Which of P, Q, G, T1 and T2 are needed: 7 electrons in 5 orbitals of the radical [CH2]OCO

The radical C₂H₅O₂ (SMILES [CH2]OCO, with its heavy atoms numbered from the left). Bond lengths in Å: C1–H6 1.07. We keep 7 electrons in 5 delocalized ROHF/6-31G orbitals of the doublet, named by their main parts, and freeze the other 26. Filled in the mean field: 1 = sp(O2) − σ(C1–H6), 2 = sp(O2) + σ(C1–H6), 3 = p(O2). Half filled: 4 = p(C1). Empty: 5 = σ*(C1–H6).

H = Σ h_pq E_pq + ½ Σ (pq|rs)(E_pq E_rs − δ_qr E_ps), where E_pq = a_p†a_q + b_p†b_q, and a and b annihilate up and down electrons. Our bounds are for this finite model, defined by these rounded integrals, with h_pq = h_qp, (pq|rs) = (qp|rs) = (rs|pq) and all others zero. Repulsion integrals under 8 were replaced by their mean field. All energies are in millihartree.
h11 = −3501, h22 = −3205, h33 = −3461, h44 = −2599, h55 = −2040, h12 = −367, h13 = −46, h14 = 21, h15 = 94, h23 = 34, h24 = −25, h25 = −267, h34 = 155, h35 = −34, h45 = 23
(11|11) = 563, (11|22) = 511, (11|33) = 533, (11|44) = 396, (11|55) = 412, (22|22) = 517, (22|33) = 438, (22|44) = 409, (22|55) = 496, (33|33) = 696, (33|44) = 375, (33|55) = 298, (44|44) = 543, (44|55) = 457, (55|55) = 645
(12|12) = 258, (13|13) = 51, (14|14) = 29, (15|15) = 61, (23|23) = 35, (24|24) = 27, (25|25) = 103, (34|34) = 57, (45|45) = 27
(11|12) = 105, (11|13) = 8, (11|25) = 46, (11|34) = −47, (11|35) = 9, (22|12) = −10, (22|25) = 14, (22|34) = −13, (33|12) = 184, (33|13) = 20, (33|23) = −17, (33|24) = 8, (33|25) = 58, (33|34) = −104, (33|35) = 16, (33|45) = −11, (44|12) = −69, (44|14) = −18, (44|15) = −68, (44|24) = 9, (44|25) = 76, (44|34) = 58, (55|12) = −186, (55|13) = −14, (55|15) = −10, (55|23) = 15, (55|24) = −15, (55|25) = −24, (55|34) = 52, (55|45) = 10
(12|13) = 17, (12|15) = 24, (12|23) = −18, (12|24) = 12, (12|25) = 35, (12|34) = −85, (12|35) = 10, (12|45) = −12, (13|14) = −13, (13|23) = 36, (13|24) = −16, (13|34) = −9, (14|23) = −21, (14|24) = −17, (14|45) = −19, (15|25) = −71, (15|34) = −23, (24|45) = 19, (25|35) = 8, (25|45) = −12

We want the energy E of the lowest doublet to within 0.15. In which order should the standard conditions be added, and which make others redundant? The variational 2-RDM (two-electron reduced density matrix) lower bound, or bootstrap, is a semidefinite program. Its unknowns are the one- and two-body moments (expectation values), and it minimizes ⟨H⟩ under conditions that the true state meets. The moments that it finds, the minimizer, need not be those of any state. They can be taken real, and averaged over spin rotations. For an open shell, averaging over rotations makes the program smaller but the bound weaker. They obey the sum rules ⟨N⟩ = 7, ⟨E_pq N⟩ = 7⟨E_pq⟩ and ⟨S²⟩ = ¾. The usual conditions are ⟨O†O⟩ ≥ 0 for every O that removes two electrons (the P condition), adds two (Q) or moves one (G), and each splits into a singlet and a triplet block by the spin of O. We start with Q alone. We leave aside doublet T2, which is by far the largest block. At each step we try several further conditions, and keep the cheapest that meets the target, or else the cheapest that gains at least half as much as the best.

For orbital 1, say, α1 = a1†a1, β1 = b1†b1, α1′ = 1 − α1, n1 = E11, m1 = 2 − n1, q1 = n1 − 1, S1 is its spin, and z1, s1 and d1 project on zero, single and double occupation. A configuration lists the number of electrons in each orbital. The upper bound comes from a truncated configuration-interaction (CI) trial state, here CI in the configurations 22210, 20212, 11212, 21211, 02212, 12211, 12121, 21202, 21112, 22201, 21220 and 21121, at −13685.581. Its main configurations, with their weights rounded down, are 22210 99.0%, 20212 0.32%, 11212 0.31%, 21211 0.10%, 02212 0.09%, 12211 0.07%. We build several such states with the help of full CI, which is affordable here, and pick one with a small error. Full CI also guides the search, by showing how much is left to gain. Numbers are computed in floating point unless they are called proved. Proved bounds are rounded outwards. Unproved energies and gains can be off by 1 in their last digit, as we round them so that they add up. Working uses the printed numbers, an expectation value given without working uses the unrounded moments, and a 0 may be a small number rounded.

Step 1. Q alone gives −13812.029, which leaves a gap of 126.448. We show a few of the moments, rounded, in units of 10⁻³. We mostly pick ones that differ a lot from the trial state's, or that a test below depends on.
moment | meaning | trial state | minimizer
d5 | σ*(C1–H6) doubly occupied | 7 | 247
n5 | electrons in σ*(C1–H6) | 17 | −196
q4 | excess electrons in p(C1) | 0 | 247
s4 | p(C1) singly occupied | 1000 | 748
S4·S5 | spin correlation of p(C1) and σ*(C1–H6) | −1 | 370
E52 | an electron from orbital 2 to σ*(C1–H6) | 0 | −25
E52² | a pair from orbital 2 to σ*(C1–H6) | −114 | −300
Against the trial state, the minimizer changes the terms of H that move no electrons by −43.28. Among the others, it saves most on moving an electron from orbital 2 to σ*(C1–H6) (−24.86), then a pair from orbital 2 to σ*(C1–H6) (−19.20), then two electrons from orbitals 1 and 2 to σ*(C1–H6) (−18.05).

To find the numbered tests, we scan thousands of simple inequalities at the minimizer, and pick a few that it breaks, favouring short ones with a large estimated gain.

(1) The spin of σ*(C1–H6) can't pair fully with orbital 1 and p(O2) at once. They have spin j ≤ 1, and its product with a spin ½ is at least −(j + 1)/2. So S5·(S1 + S3) ≥ −s5.
⟨s5 + S1·S5 + S3·S5⟩ = −691 + (−2) + 0 = −693, which is impossible. The trial state gives 2.1.

Erdahl's T1 condition is ⟨O†O + OO†⟩ ≥ 0 for any sum O of products of three annihilators. The three-body terms cancel. T2 is like T1, but for products of a creator followed by two annihilators. Doublet or quartet limits O to that spin.
A condition's cost is its number of Lagrange multipliers: one for an equation or inequality, and r(r + 1)/2 for each spin block with r rows, which makes 1000 for P, Q and G. Its least eigenvalue is that of its matrix at the current minimizer, in the moments' units, with a row for each distinct product of operators. Its gain is the rise in the bound when we add it and solve again.
condition | cost | least eigenvalue | gain
singlet P | 120 | −475 | 119.953
triplet P | 55 | −123 | 88.827
singlet G | 325 | −380 | 122.018
triplet G | 325 | −442 | 123.192
doublet T1 | 820 | −493 | 125.776
quartet T1 | 55 | −123 | 89.166
quartet T2 | 1275 | −443 | 125.435
We keep quartet T1, and the gap falls to 37.282.

Step 2.
moment | meaning | trial state | minimizer
s4 | p(C1) singly occupied | 1000 | 956
z2 | orbital 2 empty | 3 | 10
S4·S5 | spin correlation of p(C1) and σ*(C1–H6) | −1 | 40
E52 | an electron from orbital 2 to σ*(C1–H6) | 0 | 37
E52n5 | an electron from orbital 2 to σ*(C1–H6), times electrons in σ*(C1–H6) | 0 | 174

(2) This tests the amplitude for moving an electron from orbital 2 to σ*(C1–H6) with the P operators u = a2b5, v = b2a5 and w = a5b5.
⟨u†u⟩ = ⟨α2β5⟩ = ⟨½ n5 − ¼ m2n5 − ⅓ S2·S5⟩ = ½(45) − ¼(53) − ⅓(−6) = 11.25
⟨v†v⟩ = ⟨β2α5⟩ = ⟨½ n5 − ¼ m2n5 − ⅓ S2·S5⟩ = ½(45) − ¼(53) − ⅓(−6) = 11.25
⟨w†w⟩ = ⟨α5β5⟩ = ⟨d5⟩ = 31
⟨u†v⟩ = ⟨−a2†b5†b2a5⟩ = ⟨⅔ S2·S5⟩ = ⅔(−6) = −4
⟨u†w⟩ = ⟨a5†a2β5⟩ = ⟨½ E52n5⟩ = ½(174) = 87
⟨v†w⟩ = ⟨−b5†b2α5⟩ = ⟨−½ E52n5⟩ = −½(174) = −87
For O = u − v − w, ⟨O†O⟩ = 11.25 + 11.25 + 31 − 2(−4) − 2(87) + 2(−87) = −286.5, which is impossible. The trial state gives 13.6.

(3) The spin of orbital 2 can't pair fully with orbital 1, p(C1) and σ*(C1–H6) at once. They have spin j ≤ 3/2. So S2·(S1 + S4 + S5) ≥ −(5/4) s2.
⟨(5/4) s2 + S1·S2 + S2·S4 + S2·S5⟩ = (5/4)(13) + (−7) + (−8) + (−6) = −4.75, which is impossible. The trial state gives 2.8.

condition | cost | least eigenvalue | gain
singlet P | 120 | −184 | 31.812
triplet P | 55 | 0.23 | 0.000
singlet G | 325 | −195 | 32.889
triplet G | 325 | −114 | 34.058
doublet T1 | 820 | −185 | 36.616
quartet T2 | 1275 | −117 | 36.269
The last addition has cut the gain of triplet P from 88.827 to 0.000. We keep singlet P, and the gap falls to 5.470.

Step 3. The unit is now 10⁻⁴.
moment | meaning | trial state | minimizer
d5 | σ*(C1–H6) doubly occupied | 74 | 109
s4 | p(C1) singly occupied | 9996 | 9929
S4·S5 | spin correlation of p(C1) and σ*(C1–H6) | −9 | 33
E51E25 | electrons from orbital 1 to σ*(C1–H6) and from σ*(C1–H6) to orbital 2 | −70 | −89
E51E43 | electrons from orbital 1 to σ*(C1–H6) and from p(O2) to p(C1) | 243 | 1071

(4) This tests the amplitude for moving an electron from orbital 2 to σ*(C1–H6) with the T2 operators u = b5†a2a5, v = b5†a1a5 and w = b4†a4a5, writing (u,v) for ⟨u†v + vu†⟩.
(u,u) = ⟨α2α5β5′ + α2′α5′β5⟩ = ⟨½ n5 − d5 + ⅔ S2·S5⟩ = ½(190) − 109 + ⅔(0) = −14, which is already impossible
(v,v) = ⟨α1α5β5′ + α1′α5′β5⟩ = ⟨½ n5 − d5 + ⅔ S1·S5⟩ = ½(190) − 109 + ⅔(0) = −14, which is already impossible
(w,w) = ⟨α4β4′α5 + α4′β4α5′⟩ = ⟨½ s4 + ⅔ S4·S5⟩ = ½(9929) + ⅔(33) = 4986.5
(u,v) = ⟨a2†a1α5 − a2†a1β5⟩ = ⟨−⅙ E21n5 − ⅓ E51E25⟩ = −⅙(177) − ⅓(−89) ≈ 0.2
(u,w) = ⟨−a4†b5†b4a2⟩ = ⟨−⅙ E52 − ⅙ E52q4 − ⅓ E42E54⟩ = −⅙(−19) − ⅙(−9) − ⅓(−562) = 192
(v,w) = ⟨−a4†b5†b4a1⟩ = ⟨−⅙ E51 − ⅙ E51q4 − ⅓ E41E54⟩ = −⅙(−8) − ⅙(6) − ⅓(540) ≈ −180
For O = 13u − 12v − w, (O,O) = 169(−14) + 144(−14) + 4986.5 − 312(0.2) − 26(192) + 24(−180) ≈ −8770, which is impossible. The trial state gives 2374.

(5) W = S3·S5 − 2 S4·S5 vanishes unless σ*(C1–H6) has an unpaired electron. If only orbital 3 has one too, W ≥ −¾, and if only 4 has, W ≥ −½. If both have, W is −¼ in the quartet and ¼ ± ½√7 in the doublets. So, rounding down, W ≥ −(9/8) s5.
⟨(9/8) s5 + S3·S5 − 2 S4·S5⟩ = (9/8)(−28) + 0 − 2(33) = −97.5, which is impossible. The trial state gives 43.

condition | cost | least eigenvalue | gain
triplet P | 55 | 2.3 | 0.000
singlet G | 325 | −123 | 2.260
triplet G | 325 | −34 | 3.290
doublet T1 | 820 | −75 | 4.804
quartet T2 | 1275 | −81 | 5.068
We keep triplet G, and the gap falls to 2.180.

Step 4.
moment | meaning | trial state | minimizer
m3 | holes in p(O2) | 3 | 36
m1m3 | holes in orbital 1 times holes in p(O2) | 3 | 38
m3n5 | holes in p(O2) times electrons in σ*(C1–H6) | 4 | 70
E51E43 | electrons from orbital 1 to σ*(C1–H6) and from p(O2) to p(C1) | 243 | 852
E52E43 | electrons from orbital 2 to σ*(C1–H6) and from p(O2) to p(C1) | −25 | −733
Against the trial state, the minimizer changes the terms of H that move no electrons by +4.34. Among the others, it saves most on moving two electrons from orbital 1 and p(O2) to p(C1) and σ*(C1–H6) (−2.80), then an electron from orbital 1 to orbital 2 (−2.11).

(6) This tests the amplitude for moving two electrons from orbital 1 and p(O2) to p(C1) and σ*(C1–H6) with the T2 operators u = b3†a1b5, v = b3†b1a5 and w = b4†a1b1.
(u,u) = ⟨α1β3′β5 + α1′β3β5′⟩ = ⟨½ m1 − ¼ m1m3 − ¼ m1n5 + ¼ m3n5 + ⅓ S1·S3 − ⅓ S1·S5 − ⅓ S3·S5⟩ = 8
(v,v) = ⟨β1β3′α5 + β1′β3α5′⟩ = ⟨½ m1 − ¼ m1m3 − ¼ m1n5 + ¼ m3n5 − ⅓ S1·S3 − ⅓ S1·S5 + ⅓ S3·S5⟩ = 8
(w,w) = ⟨α1β1β4′ + α1′β1′β4⟩ = ⟨½ − ½ m1 − ½ q4 + z1 + ½ m1q4⟩ = 4980
(u,v) = ⟨−a1†b5†b1a5⟩ = ⟨⅔ S1·S5⟩ = 0
(u,w) = ⟨b4†b5†b3b1⟩ = ⟨⅙ E41E53 − ⅙ E51E43⟩ = −216
(v,w) = ⟨a5†b4†b3a1⟩ = ⟨⅙ E41E53 + ⅓ E51E43⟩ = 210
For O = 15u − 15v + w, (O,O) = 225(8) + 225(8) + 4980 − 450(0) + 30(−216) − 30(210) = −4200, which is impossible. The trial state gives 2755.

(7) This tests the amplitude for moving an electron from orbital 1 to orbital 2 with the T1 operators u = a2a3b5, v = a1a3b5 and w = a4a5b5.
(u,u) = ⟨α2α3β5 + α2′α3′β5′⟩ = ⟨½ n5 + ¼ m2m3 − ¼ m2n5 − ¼ m3n5 + ⅓ S2·S3 − ⅓ S2·S5 − ⅓ S3·S5⟩ = 27
(v,v) = ⟨α1α3β5 + α1′α3′β5′⟩ = ⟨½ n5 + ¼ m1m3 − ¼ m1n5 − ¼ m3n5 + ⅓ S1·S3 − ⅓ S1·S5 − ⅓ S3·S5⟩ = 49
(w,w) = ⟨α4α5β5 + α4′α5′β5′⟩ = ⟨½ − ½ q4 − ½ n5 + d5 + ½ q4n5⟩ = 5014
(u,v) = ⟨−a2†a1α3′ + a2†a1β5⟩ = ⟨−⅙ E21m3 + ⅓ E21n5 − ⅙ E23E31 + ⅙ E51E25⟩ = 33
(u,w) = ⟨a4†a5†a3a2⟩ = ⟨⅙ E42E53 − ⅙ E52E43⟩ = 187
(v,w) = ⟨a4†a5†a3a1⟩ = ⟨⅙ E41E53 − ⅙ E51E43⟩ = −216
For O = 19u − 15v − w, (O,O) = 361(27) + 225(49) + 5014 − 570(33) − 38(187) + 30(−216) = −6610, which is impossible. The trial state gives 5854.

condition | cost | least eigenvalue | gain
triplet P | 55 | 4.2 | 0.000
singlet G | 325 | −88 | 1.261
doublet T1 | 820 | −50 | 1.702
quartet T2 | 1275 | −52 | 1.786
We keep singlet G, and the gap falls to 0.919.

Step 5.
moment | meaning | trial state | minimizer
m2n5 | holes in orbital 2 times electrons in σ*(C1–H6) | 206 | 223
S1·S2 | spin correlation of orbital 1 and orbital 2 | −23 | −28
S2·S4 | spin correlation of orbital 2 and p(C1) | −6 | 7
S4·S5 | spin correlation of p(C1) and σ*(C1–H6) | −9 | −3
E21 | an electron from orbital 1 to orbital 2 | 79 | 82

(8) An odd number of electrons in p(O2) and p(C1) leaves a net spin. With Y = m3 − q4 and T = 2 S1 + 2 S2 + S3 − S4, Y + 2Tz is odd, so its square is at least 1, and averaging over rotations gives 3Y² + 4T² ≥ 3.
⟨Y²⟩ = ⟨1 + m3 + 2 z3 − s4 − 2 m3q4⟩ = 10000 + 9 + 2(0) − 9990 − 2(9) = 1
⟨T²⟩ = ⟨3 s1 + 3 s2 + ¾ s3 + ¾ s4 + 8 S1·S2 + 4 S1·S3 − 4 S1·S4 + 4 S2·S3 − 4 S2·S4 − 2 S3·S4⟩ = 3(40) + 3(39) + ¾(9) + ¾(9990) + 8(−28) + 4(−1) − 4(−1) + 4(−1) − 4(7) − 2(0) ≈ 7480
⟨3Y² + 4T² − 3⟩ = 3(1) + 4(7480) − 30000 = −77, which is impossible. The trial state gives 422.

(9) This tests the amplitude for moving an electron from orbital 1 to orbital 2 with the T1 operators u = a2b4a5, v = a1b4a5 and w = a4a5b5.
(u,u) = ⟨α2β4α5 + α2′β4′α5′⟩ = ⟨¼ m2 + ¼ n5 − ¼ m2q4 − ¼ m2n5 + ¼ q4n5 − ⅓ S2·S4 + ⅓ S2·S5 − ⅓ S4·S5⟩ = 16
(v,v) = ⟨α1β4α5 + α1′β4′α5′⟩ = ⟨¼ m1 + ¼ n5 − ¼ m1q4 − ¼ m1n5 + ¼ q4n5 − ⅓ S1·S4 + ⅓ S1·S5 − ⅓ S4·S5⟩ = 31
(w,w) = ⟨α4α5β5 + α4′α5′β5′⟩ = ⟨½ − ½ q4 − ½ n5 + d5 + ½ q4n5⟩ = 4999
(u,v) = ⟨−a2†a1 + a2†a1β4 + a2†a1α5⟩ = ⟨−⅙ E21 + ⅓ E21q4 + ⅙ E21n5 + ⅙ E41E24 − ⅙ E51E25⟩ = 22
(u,w) = ⟨−a4†b5†b4a2⟩ = ⟨−⅙ E52 − ⅙ E52q4 − ⅓ E42E54⟩ = 172
(v,w) = ⟨−a4†b5†b4a1⟩ = ⟨−⅙ E51 − ⅙ E51q4 − ⅓ E41E54⟩ = −166
For O = 19u − 15v − w, (O,O) = 361(16) + 225(31) + 4999 − 570(22) − 38(172) + 30(−166) = −6306, which is impossible. The trial state gives 3645.

condition | cost | least eigenvalue | gain
triplet P | 55 | 1.8 | 0.000
doublet T1 | 820 | −32 | 0.795
quartet T2 | 1275 | −12 | 0.806
We keep doublet T1, and the gap falls to 0.124.

That meets the target. Have later blocks made earlier ones redundant? We try without each, as long as one of P, Q and G stays whole to keep the moments bounded.
without | cost saved | gap
singlet Q | 120 | 1.252
triplet Q | 55 | 0.275
quartet T1 | 55 | 0.124
singlet P | 120 | 0.124
triplet G | 325 | 0.142
singlet G | 325 | 0.478
doublet T1 | 820 | 0.919
We drop triplet G, the most costly that the target can spare.

without | cost saved | gap
quartet T1 | 55 | 0.142
singlet P | 120 | 0.142
singlet G | 325 | 0.666
doublet T1 | 820 | 3.210
We drop singlet P.

without | cost saved | gap
quartet T1 | 55 | 0.142
singlet G | 325 | 0.666
doublet T1 | 820 | 4.393
We drop quartet T1.

without | cost saved | gap
singlet G | 325 | 0.672
doublet T1 | 820 | 4.430
The target needs each of these.

T2′ extends T2 by letting each of its two squares add its own single annihilators, on any of the same orbitals, to O.
We are left with singlet Q, triplet Q, singlet G and doublet T1, which cost 1320 and leave 0.142. For comparison, P, Q and G leave 0.919, and all nine blocks leave 0.066. Adding all of T2′ to those, at a cost of 10455, would leave 0.021.

For the member of the multiplet with Sz = S, which S₊ annihilates, instead of the average over rotations, P, Q and G alone would cost 2795 and leave an energy gap of 0.025.

For the conditions that we kept, the Lagrange multipliers write H as a constant plus terms with nonnegative expectation values (a sum-of-squares certificate, too long to print). Rounding them and the trial state, checking in exact arithmetic and rounding the result outwards proves −13685.724 ≤ E ≤ −13685.581.
Evaluating the certificate in the trial state shows where the remaining gap is, rounded so as to add up: 0.027 in singlet Q, 0.018 in triplet Q, 0.032 in singlet G and 0.065 in doublet T1. Full CI gives −13685.602, so 0.021 of the gap is the trial state's own error.